Sturmian bounds for H₈⁷⁺ as a piece of the honeycomb lattice

Nuclei 1–8, each of charge 1, are fixed in the xy plane at (0,0), (0,2), (2,0), (2,2), (3,1), (5,1), (6,0) and (6,2), with x in units of 0.75 and y in units of 0.75√3. An electron in ℝ³, at distances r₁, …, r₈ from them, has H = −½Δ − 1/r₁ − … − 1/r₈ in atomic units. We enclose its ground energy E.

Bounds are rounded outwards (lower ones down, upper ones up), and the ratios Mv/v up for E's lower bound and down for its upper one. Gaps and percentages of −E come from the printed bounds.

The point group C₂v makes the sites within {1,2}, {3,4} and {7,8} equivalent. The table gives the distances Rᵢⱼ, the potential of the other charges Zⱼ, and ⟨H⟩ (rounded up) in each nucleus's own 1s orbital. Distances, overlaps and matrices are shown rounded, but used unrounded.
site | to 1 | to 2 | to 3 | to 4 | to 5 | to 6 | to 7 | to 8 | Σ Zⱼ/Rᵢⱼ | 1s energy
1 | 0 | 2.60 | 1.5 | 3 | 2.60 | 3.97 | 4.5 | 5.20 | 2.44 | −2.83
3 | 1.5 | 3 | 0 | 2.60 | 1.5 | 2.60 | 3 | 3.97 | 3.02 | −3.33
5 | 2.60 | 2.60 | 1.5 | 1.5 | 0 | 1.5 | 2.60 | 2.60 | 3.54 | −3.75
6 | 3.97 | 3.97 | 2.60 | 2.60 | 1.5 | 0 | 1.5 | 1.5 | 3.27 | −3.50
7 | 4.5 | 5.20 | 3 | 3.97 | 2.60 | 1.5 | 0 | 2.60 | 2.44 | −2.83
Site 5 gives E ≤ −3.75, and merging all 8 units of charge gives E ≥ −32.

In the inner product of −½Δ + k²/2, k/rᵢ = Σₙ Pᵢₙ/n, where Pᵢₙ projects on the n² Sturmians of shell n about site i (hydrogen orbitals, all with exponent k). So H ≥ −k²/2 exactly when K = Σ ZᵢPᵢₙ/n is at most k (Birman–Schwinger). Past shell N, replacing 1/n by 1/(N+1) raises K and gives a lower bound on E, while replacing it by 0 gives an upper bound. As Σₙ Pᵢₙ = 1, either leaves a finite matrix.

For N = 1, K ≤ 4 + ½Σ ZᵢPᵢ₁, and that sum's nonzero eigenvalues are those of Mᵢⱼ = S(Rᵢⱼ)Zⱼ, with the overlap S(R) = (1+kR)e^(−kR). For a positive v, the top one lies between the least and greatest (Mv)ᵢ/vᵢ (Collatz–Wielandt). At k = 4.6, S(1.5) = 0.0080 and the rest are under 0.0005. With v = 1 the greatest ratio is 1.025. So K ≤ 4 + 1.025/2 ≤ 4.6, and E ≥ −10.58.
For the upper bound, K ≥ Σ ZᵢPᵢ₁. At k = 1.7, S(1.5) = 0.277, S(2.60) = 0.065, S(3) = 0.037, S(3.97) = 0.0091, S(4.5) = 0.0041 and S(5.20) = 0.0014. Here are M, with its columns summed over equivalent sites, and a v:
M | 1,2 | 3,4 | 5 | 6 | 7,8 | v | Mv/v
1 | 1.065 | 0.314 | 0.065 | 0.009 | 0.006 | 3 | 1.765
3 | 0.314 | 1.065 | 0.277 | 0.065 | 0.046 | 5 | 1.748
5 | 0.131 | 0.554 | 1 | 0.277 | 0.131 | 7 | 1.745
6 | 0.018 | 0.131 | 0.277 | 1 | 0.554 | 6 | 1.718
7 | 0.006 | 0.046 | 0.065 | 0.277 | 1.065 | 3 | 1.855
So K reaches 1.718 ≥ 1.7, and E ≤ −1.445.

More shells, with k tuned, give these bounds in interval arithmetic. Only functions invariant under C₂v are needed, as the ground state is positive.
N | functions | tail 8/(N+1) | lower | upper | gap/(−E) | time
1 | 5 | 4 | −10.2 | −1.4 | 220% | 30 ms
2 | 18 | 8/3 | −5.81 | −2.21 | 90% | 20 ms
3 | 44 | 2 | −4.54 | −2.89 | 41% | 20 ms
4 | 86 | 8/5 | −4.18 | −3.41 | 19% | 30 ms
6 | 236 | 8/7 | −4.04 | −3.91 | 3.2% | 80 ms
8 | 500 | 8/9 | −4.018 | −3.985 | 0.82% | 0.2 s
12 | 1498 | 8/13 | −4.0100 | −4.0014 | 0.21% | 2.6 s
13 | 1869 | 4/7 | −4.0093 | −4.0026 | 0.17% | 3.6 s
From N = 8 to 13 the gap falls like N^−3.3. The upper bound passes site 5's −3.75 by N = 6. An uncertified Ritz calculation in 344 Gaussians gives −4.0069.

A cut only misprices the weight beyond it. Here, uncertified, are the N = 13 trial state's weights ⟨Pᵢₙ⟩ in percent, the Gaussians' ⟨1/rᵢ⟩ = −∂E/∂Zᵢ, and the same derivative of the N = 2 lower bound.
site | n=1 | 2 | 3 | 4 | 5 | 6 | 7 | n>7 | ⟨1/rᵢ⟩ | at N=2
1 | 0.8 | 3.8 | 12.3 | 23.6 | 27.1 | 18.2 | 7.4 | 6.8 | 0.390 | 1.08
3 | 9.3 | 20.2 | 30.9 | 25.8 | 9.2 | 2.2 | 0.9 | 1.5 | 0.658 | 1.30
5 | 42.5 | 36.2 | 15.0 | 4.9 | 0.7 | 0.3 | 0.1 | 0.3 | 1.15 | 1.82
6 | 15.4 | 23.5 | 27.7 | 22.0 | 8.0 | 1.6 | 0.5 | 1.3 | 0.751 | 1.61
7 | 1.2 | 5.2 | 15.4 | 25.9 | 25.8 | 16.1 | 5.9 | 4.5 | 0.418 | 1.14
So ⟨−½Δ⟩ ≈ −4.007 + 2×0.390 + 2×0.658 + 1.15 + 0.751 + 2×0.418 ≈ 0.83. Cutting only some sites from 8 shells to 2 drops the lower bound from −4.018 to −4.538 for {1,2} (13% of −E), −4.491 for {7,8} (12%), −4.236 for {3,4} (5.4%), −4.097 for {6} (2.0%) and −4.034 for {5} (0.40%).

Taking one nucleus away, with the others fixed, releases its repulsion less the rise in E:
removed | N | new E | repulsion lost | net energy released
1 | 8 | [−3.654, −3.627] | [2.4364, 2.4365] | [2.054, 2.088]
3 | 8 | [−3.470, −3.434] | [3.0217, 3.0218] | [2.446, 2.490]
5 | 11 | [−3.117, −3.103] | [3.5396, 3.5397] | [2.633, 2.655]
6 | 11 | [−3.433, −3.422] | [3.2737, 3.2738] | [2.686, 2.705]
7 | 8 | [−3.633, −3.609] | [2.4364, 2.4365] | [2.036, 2.067]
Losing nucleus 6 provably releases most among these.